Torsional levels of dimethyl peroxide

Let φ be the C–O–O–C dihedral angle of dimethyl peroxide (SMILES COOC). In cm⁻¹, on 2π-periodic functions,

H = −(d/dφ)F(d/dφ) + V, F = 2.18 + 0.56 cos φ + 0.35 cos 2φ + 0.09 cos 3φ,
V = 1161 + 1763 cos φ + 819 cos 2φ + 212 cos 3φ + 34 cos 4φ + 39 cos 5φ.

V was fitted to MP2/def2-TZVP energies along a relaxed scan (rms error 10 cm⁻¹), and F to the inverse reduced moment of inertia; the rounded numbers define H. Let E₀ < E₁ < … be the levels whose states are even in φ. Bound the ground level E₀ and the spacings above it, and find what they prove about the shape of dimethyl peroxide. All claims are about this model, not about experiment.

Bounds, including derived ones, the tabulated min U and any figure marked "at least", are rounded outwards (lower ones down, upper ones up). Percentages come from the printed numbers.

Between 0° and 180°, V peaks at 0° (4028.0) and 144° (64.8). The well at 123° has V = 44.21 and V″ = 1060.5, so its harmonic quantum is √(2·1.8209·1060.5) = 62.15 and its harmonic ground level 75.29. The well at 180° has V = 0.00 and V″ = 826.00, so its harmonic quantum is √(2·1.8800·826.00) = 55.73 and its harmonic ground level 27.87.

For any S(φ), Barta's inequality with exp S gives E₀ ≥ min U, where U = V − (FS′)′ − FS′². A cosine series S makes U a polynomial in cos φ, whose minimum is checked by Sturm's theorem.

S = −5.4 cos φ gives U ≈ 1131.8 + 1748.7 cos φ + 843.1 cos 2φ + 211.9 cos 3φ + 35.6 cos 4φ + 39.7 cos 5φ, with the minima 10.1 at 120° and 10.2 at 180°.

S = 8.87 cos φ + 4.71 cos 2φ gives a U with the minima 18.84 at 123° and 18.74 at 180°.

S = −12.76 cos φ − 5.431 cos 2φ − 2.42 cos 3φ gives a U with the minima 574 at 55°, 23.937 at 129° and 23.924 at 170°.

cosines in S | best min U found | distance to the upper bound 24.286413, relative to the zero-point energy 24.3 | time
1 | 10.1 | 58% | 80 ms
2 | 18.7 | 23% | 100 ms
3 | 23.92 | 1.5% | 100 ms
4 | 23.94 | 1.4% | 200 ms
6 | 24.242 | 0.18% | 500 ms
8 | 24.2809 | 0.023% | 700 ms
12 | 24.28549 | 0.0038% | 1.0 s

Excited levels need another argument. Keep cos mφ for m ≤ M. Within the omitted waves H ≥ 1.79m², and only the first 5 of them couple back, so a finite matrix bounds every level from below. That floor passes E₁ only from m ≈ √(68.92/1.79) = 6.2. The upper ends are Ritz values, and the results after this table use M = 32. Rows that would repeat the one above are left out.

M | E₀ | E₁ | time
8 | [−441, 25] | [24, 71] | 8 ms
16 | [−113, 25] | [24, 69] | 10 ms
24 | [24.286412, 24.286413] | [68.923862, 68.923863] | 20 ms

In this table Barta's bound with 4 cosines is passed at M = 24. The lowest harmonic level, 27.87, is too high by at least 3.5.

With E₁ in [68.923862, 68.923863], the spacing E₁ − E₀ is 44.637 to 44.638. The same truncation works in the other sector, where the bounds are subtracted before rounding. Among sin mφ, the lowest level is 35.317 to 35.318 above E₀. E₀ is about 40.5 below the lowest peak, at 144°.

Which levels belong to the well at 123°? A Ritz vector's residual, over the certified distance to the neighbouring levels, bounds the error in any probability (Davis–Kahan), here by 2×10⁻⁷. The weights from 0° to 144°, with its symmetric images, are:

level | energy | weight
E₀ | [24.286412, 24.286413] | [0.009, 0.010]
E₁ | [68.923862, 68.923863] | [0.828, 0.829]

So E₁ is the first of these levels to lie mostly in that range. But it is above the well's rim, 64.8, so it is not a separate conformer.

Gaps and ratios use the printed bounds unless stated. Intermediate decimals and uncertified values are each rounded from full precision, but the harmonic levels use the printed ones.